A lower bound worked in full for HBBr, (3e, 3o)

The model geometry is Cs, with these bond lengths in Å: B–Br 1.87; B–H 1.21. Angle: H–B–Br 124°. H is the Coulomb Hamiltonian of 3 electrons in the 3 natural orbitals of a ²A′ CASSCF/def2-TZVP solution, with 19 inner orbitals (15 a′, 4 a″) kept full.

Orbitals (Cs labels; main atomic weights; outer means beyond the valence shells):
1 (a″): Br 4pπ
2 (a′): on B; B 2p 66%, B 2s 26%
3 (a″): partly outer

With E_pq = Σ_σ a†_pσ a_qσ, and leaving out the constant energy of the nuclei and inner orbitals, H = Σ h_pq E_pq + ½ Σ (pq|rs)(E_pq E_rs − δ_qr E_ps). The integrals below, rounded to whole millihartrees (mEh), define this finite model, whose lower bounds say nothing about the continuum. Those not related to them by permutation symmetry are zero.
h₁₁ = −1134, h₂₂ = −867, h₃₃ = −678, h₁₃ = −8
(11|11) = 436, (22|22) = 497, (33|33) = 385, (11|22) = 249, (11|33) = 382, (22|33) = 300
(12|12) = 4, (13|13) = 77, (23|23) = 12
(11|13) = 50, (12|23) = −4, (13|22) = −47, (13|33) = 16

Enclose its lowest doublet energy E by a trial state and a certificate short enough to check.

Energy bounds are rounded outwards (lower ones down, upper ones up), and floors on eigenvalues and the certificate's constant are rounded down. Gaps come from the printed energies.

The determinant Φ with occupations |210⟩ has E₀ = 2h₁₁ + h₂₂ + (11|11) + 2(11|22) − (12|12) = −2205. These orthogonal functions have its spin:
E₃₁²Φ/2, with coupling to Φ (13|13) = 77, lies −2h₁₁ + 2h₃₃ − (11|11) + (33|33) − 2(11|22) + 2(22|33) + (12|12) − (23|23) = 955 above it
On Φ and these, H − E₀ has the lower triangle [0; 77, 955]. The coefficients 1, −0.08 give E ≤ −2205 − 6.208/1.0064 ≤ −2211.16. Full CI, which is numerically exact, gives E ≤ −2211.239, so the correlation energy E₀ − E is 6.239 mEh.

On 3 electrons, H is a sum over pairs of K = (h + h′)/2 + v, where h and h′ act on the pair's two electrons and v is their repulsion. A doublet has on average 1.5 singlet and 1.5 triplet pairs. Each costs at least K's lowest eigenvalue for its spin (the D condition). The normalized pair 11 has 2×(−1134)/2 + 436 = −698.0, and 12 has (−1134 − 867)/2 + 249 ± 4. Here are K's blocks, as rounded lower triangles, each with a floor on its eigenvalues that was proved by exact elimination.
Singlet 11, 13, 22, 33: [−698.0; 65.1, −447.0; 4.0, −5.7, −370.0; 77.0, 17.0, 12.0, −293.0] ≥ −725.6
Singlet 12, 23: [−747.5; −55.0, −460.5] ≥ −757.7
Triplet 12, 23: [−755.5; 47.0, −484.5] ≥ −763.5
Triplet 13: −601.0
So E ≥ −1.5×757.7 − 1.5×763.5 = −2281.8, a gap of 1131% of the correlation energy.

Holes give the Q condition. The full shell has the Fock elements F₁₁ = −1134 + 436 + 2×249 − 4 + 2×382 − 77 = 483, F₂₂ = −867 + 497 + 2×249 − 4 + 2×300 − 12 = 712, F₃₃ = −678 + 385 + 2×382 − 77 + 2×300 − 12 = 982 and F₁₃ = −32, and the energy tr(h + F) = −502. Its 3 holes have −F for h and the same repulsion, and form 1.5 singlet and 1.5 triplet pairs.
Singlet 11, 13, 22, 33: [−47.0; 93.3, −273.5; 4.0, −5.7, −215.0; 77.0, 45.3, 12.0, −597.0] ≥ −611.2
Singlet 12, 23: [−344.5; −35.0, −535.0] ≥ −541.3
Triplet 12, 23: [−352.5; 27.0, −559.0] ≥ −562.5
Triplet 13: −427.5
So E ≥ −502 − 1.5×611.2 − 1.5×562.5 ≥ −2262.6, a gap of 823%.

Subtracting squares first does better. Let γ_pq = ⟨E_pq⟩ and Γ_pq,rs = Σ_στ ⟨a†_pσ a†_qτ a_sτ a_rσ⟩ = Γ_qp,sr = Γ_rs,pq in a real state, so that ⟨H⟩ = Σ h_pq γ_pq + ½ Σ (pr|qs) Γ_pq,rs. ‖B‖² is ⟨B†B⟩ summed over any spin components, P†_pq = a†_p↑a†_q↓ + a†_q↑a†_p↓ (one term if p = q), and σ_pq = a†_p σ a_q with Pauli's matrices.
s₁ = ‖P†₁₁ + 0.6P†₁₃ + 0.08P†₃₃‖² = 1.7264 − 1.36γ₁₁ − 0.3664γ₃₃ − 1.296γ₁₃ + 0.5Γ₁₁,₁₁ + 0.36Γ₁₃,₁₃ + 0.36Γ₁₃,₃₁ + 0.0032Γ₃₃,₃₃ + 1.2Γ₁₁,₁₃ + 0.08Γ₁₁,₃₃ + 0.096Γ₁₃,₃₃
s₂ = ‖σ₁₃ − 0.08σ₃₁ + 0.02σ₂₂‖² = 0.0192γ₁₁ + 0.0012γ₂₂ + 3γ₃₃ − 2.0128Γ₁₃,₁₃ − 1.0064Γ₁₃,₃₁ − 0.0012Γ₂₂,₂₂ + 0.48Γ₁₁,₃₃ − 0.0736Γ₁₂,₂₃ − 0.0368Γ₁₂,₃₂
s₃ = ‖P†₁₃ − 0.6P†₁₁ − 0.05P†₃₃‖² = 2.3625 − 1.36γ₁₁ − 1.0025γ₃₃ + 1.3γ₁₃ + 0.18Γ₁₁,₁₁ + Γ₁₃,₁₃ + Γ₁₃,₃₁ + 0.00125Γ₃₃,₃₃ − 1.2Γ₁₁,₁₃ + 0.03Γ₁₁,₃₃ − 0.1Γ₁₃,₃₃

In ⟨H⟩ − 248.1s₁ − 85.4s₂ − 98.9s₃, these coefficients change:
constant: −1.7264×248.1 − 2.3625×98.9 ≥ −661.98
γ₁₁: −1134 + 1.36×248.1 − 0.0192×85.4 + 1.36×98.9 ≈ −663.72
γ₂₂: −867 − 0.0012×85.4 ≈ −867.1
γ₃₃: −678 + 0.3664×248.1 − 3×85.4 + 1.0025×98.9 ≈ −744.15
γ₁₃: −16 + 1.296×248.1 − 1.3×98.9 ≈ 176.97
Γ₁₁,₁₁: 218 − 0.5×248.1 − 0.18×98.9 ≈ 76.15
Γ₁₃,₁₃: 382 − 0.36×248.1 + 2.0128×85.4 − 98.9 ≈ 365.68
Γ₁₃,₃₁: 77 − 0.36×248.1 + 1.0064×85.4 − 98.9 ≈ −25.27
Γ₂₂,₂₂: 248.5 + 0.0012×85.4 ≈ 248.6
Γ₃₃,₃₃: 192.5 − 0.0032×248.1 − 0.00125×98.9 ≈ 191.58
Γ₁₁,₁₃: 100 − 1.2×248.1 + 1.2×98.9 = −79.04
Γ₁₁,₃₃: 77 − 0.08×248.1 − 0.48×85.4 − 0.03×98.9 ≈ 13.19
Γ₁₂,₂₃: −8 + 0.0736×85.4 ≈ −1.71
Γ₁₂,₃₂: −94 + 0.0368×85.4 ≈ −90.86
Γ₁₃,₃₃: 32 − 0.096×248.1 + 0.1×98.9 ≈ 18.07
Sharing each, unrounded, among its equal moments gives new integrals, and a new K.
Singlet 11, 13, 22, 33: [−511.42; 6.68, −363.53; 4.00, −5.66, −369.90; 13.19, 75.35, 12.00, −360.98] ≥ −512.64
Singlet 12, 23: [−512.41; −2.04, −493.63] ≥ −512.64
Triplet 12, 23: [−520.41; 0.33, −517.63] ≥ −520.45
Triplet 13: at least −312.99
So E ≥ −661.98 − 1.5×512.64 − 1.5×520.45 ≥ −2211.62, a gap of 6.1%, and with the short trial state −2211.62 ≤ E ≤ −2211.16.

What each square buys, with the weights optimized afresh each time:
square | E ≥ with those up to it | E ≥ with all but it
s₁ | −2217.7 | −2281.7
s₂ | −2212.0 | −2215.6
s₃ | −2211.6 | −2212.0

A semidefinite program over all squares of aa, a†a† and a†a (DQG) certifies −2211.301 (a gap of 0.99%, in 0.01 s). Adding T1 and T2′, the sums of two squares of cubic operators whose three-electron terms cancel, gives −2211.240 (exact but for rounding).